Sharing out the kinetic energy in H₁₄¹³⁺ as a twisted heptagonal prism

Nuclei 1–7 (charge 1) are at height z = 0.48, 0.92 from the z axis, at azimuths 45/7°, 405/7°, …, 315°; nuclei 8–14 (charge 1) are at height z = −0.48, 0.92 from the z axis, at azimuths −45/7°, 45°, …, 2115/7°. They are held fixed. An electron in ℝ³, at distances r₁, …, r₁₄ from them, has H = −½Δ − 1/r₁ − … − 1/r₁₄ in atomic units. How well do fragments of fewer than 14 nuclei bound its ground energy E from below?

Bounds are rounded outwards (lower ones down, upper ones up), and distances before "or more" down. Gaps, and the percentages of them closed, come from the printed bounds.

The point group D₇ makes all 14 sites equivalent. The distances are
site | to 1–14
1 | 0.798 (×2), 0.982, 1.14, 1.37, 1.44 (×2), 1.62, 1.79 (×2), 1.83, 1.98, 2.07

If H is an average of Hamiltonians with charges on fewer sites, E is at least the average of their ground energies, since H's ground state is a trial state for each of these fragments. If each fragment's weight is shared among its images under D₇, it's enough to match the total charge 14 on {1–14}. Single atoms do best with charge 14 each, which gives E ≥ −98. For more sites, a search with linear programs picks weights, and charges in steps of 1. Beyond pairs it skips some sets of sites, favouring the most spread out. Pairs are certified in spheroidal coordinates, larger fragments by Birman–Schwinger.

With nearest-neighbour pairs:
−½Δ − 7/r₁ − 7/r₂ (sites 0.798 apart) ≥ −34.07, weight 1
Its images average to H, so E ≥ −34.07.

With all pairs:
−½Δ − 7/r₁ − 7/r₁₂ (sites 2.07 apart) ≥ −27.90, weight 1
Its images average to H, so E ≥ −27.90.

With triples:
−½Δ − 4/r₁ − 4/r₄ − 4/r₁₃ (sites 1.79, 1.83, 1.62 apart) ≥ −13.01, weight 1/3
−½Δ − 5/r₁ − 5/r₄ − 5/r₁₃ ≥ −18.77, weight 2/3
The charges add up: (1/3)(12) + (2/3)(15) = 14 on {1–14}. So E ≥ −(1/3)(13.01) − (2/3)(18.77) ≥ −16.85.

With quadruples:
−½Δ − 3/r₁ − 3/r₄ − 3/r₁₀ − 3/r₁₃ (sites 1.79, 1.62, 1.83, 1.37, 1.62, 1.79 apart) ≥ −10.94, weight 1/2
−½Δ − 4/r₁ − 4/r₄ − 4/r₁₀ − 4/r₁₄ (sites 1.79, 1.62, 1.37, 1.37, 1.98, 1.79 apart) ≥ −16.22, weight 1/2
The charges add up: (1/2)(12) + (1/2)(16) = 14 on {1–14}. So E ≥ −(1/2)(10.94) − (1/2)(16.22) ≥ −13.58.

With quintuples:
−½Δ − 3/r₁ − 2/r₃ − 3/r₅ − 3/r₁₁ − 3/r₁₄ (sites 1.13 or more apart) ≥ −12.63, weight 1
Its images average to H, so E ≥ −12.63.

With sextuples:
−½Δ − 2/r₁ − 2/r₃ − 2/r₅ − 2/r₉ − 2/r₁₂ − 2/r₁₄ (sites 0.981 or more apart) ≥ −10.06, weight 2/3
−½Δ − 3/r₁ − 3/r₃ − 3/r₅ − 3/r₉ − 3/r₁₂ − 3/r₁₄ ≥ −16.21, weight 1/3
The charges add up: (2/3)(12) + (1/3)(18) = 14 on {1–14}. So E ≥ −(2/3)(10.06) − (1/3)(16.21) ≥ −12.11.

All 14 nuclei together, with 15 Sturmian shells each, give −11.6160 ≤ E ≤ −11.6131 in 3.5 s. Gaps are measured from −11.6131.
fragments | site sets tried | lower | gap/(−E) | previous gap closed | added time
atoms | 1 | −98 | 744% | – | –
nearest-neighbour pairs | 1 | −34.07 | 193% | 74% | 40 ms
all pairs | 10 | −27.90 | 140% | 27% | 0.5 s
triples | 4 | −16.85 | 45% | 68% | 5.8 s
quadruples | 4 | −13.58 | 17% | 62% | 8.8 s
quintuples | 4 | −12.63 | 8.8% | 48% | 15 s
sextuples | 4 | −12.11 | 4.3% | 51% | 12 s

By weight, the chosen pairs are 2.07 apart, against 1.47 over all 91 pairs. Searching again without one pair and its equivalents takes −27.90 to −28.04 for {1,12}. The pair bound lets each fragment choose its own state, with these uncertified moments:
state | ⟨−½Δ⟩ | ⟨1/r⟩ at 1–14
{1,12}, charges 7, 7 | 24.5 | 3.74
all 14 | 1.5 | 0.937
On average they pay 24.5 of kinetic energy for 52.4 of attraction, where the real state pays 1.5 for 13.1.

The nuclei repel by at least 68.53, so the −34.07 from nearest-neighbour pairs, unlike the atoms' bound, puts this geometry above −0.5, the energy of hydrogen and 13 distant bare nuclei.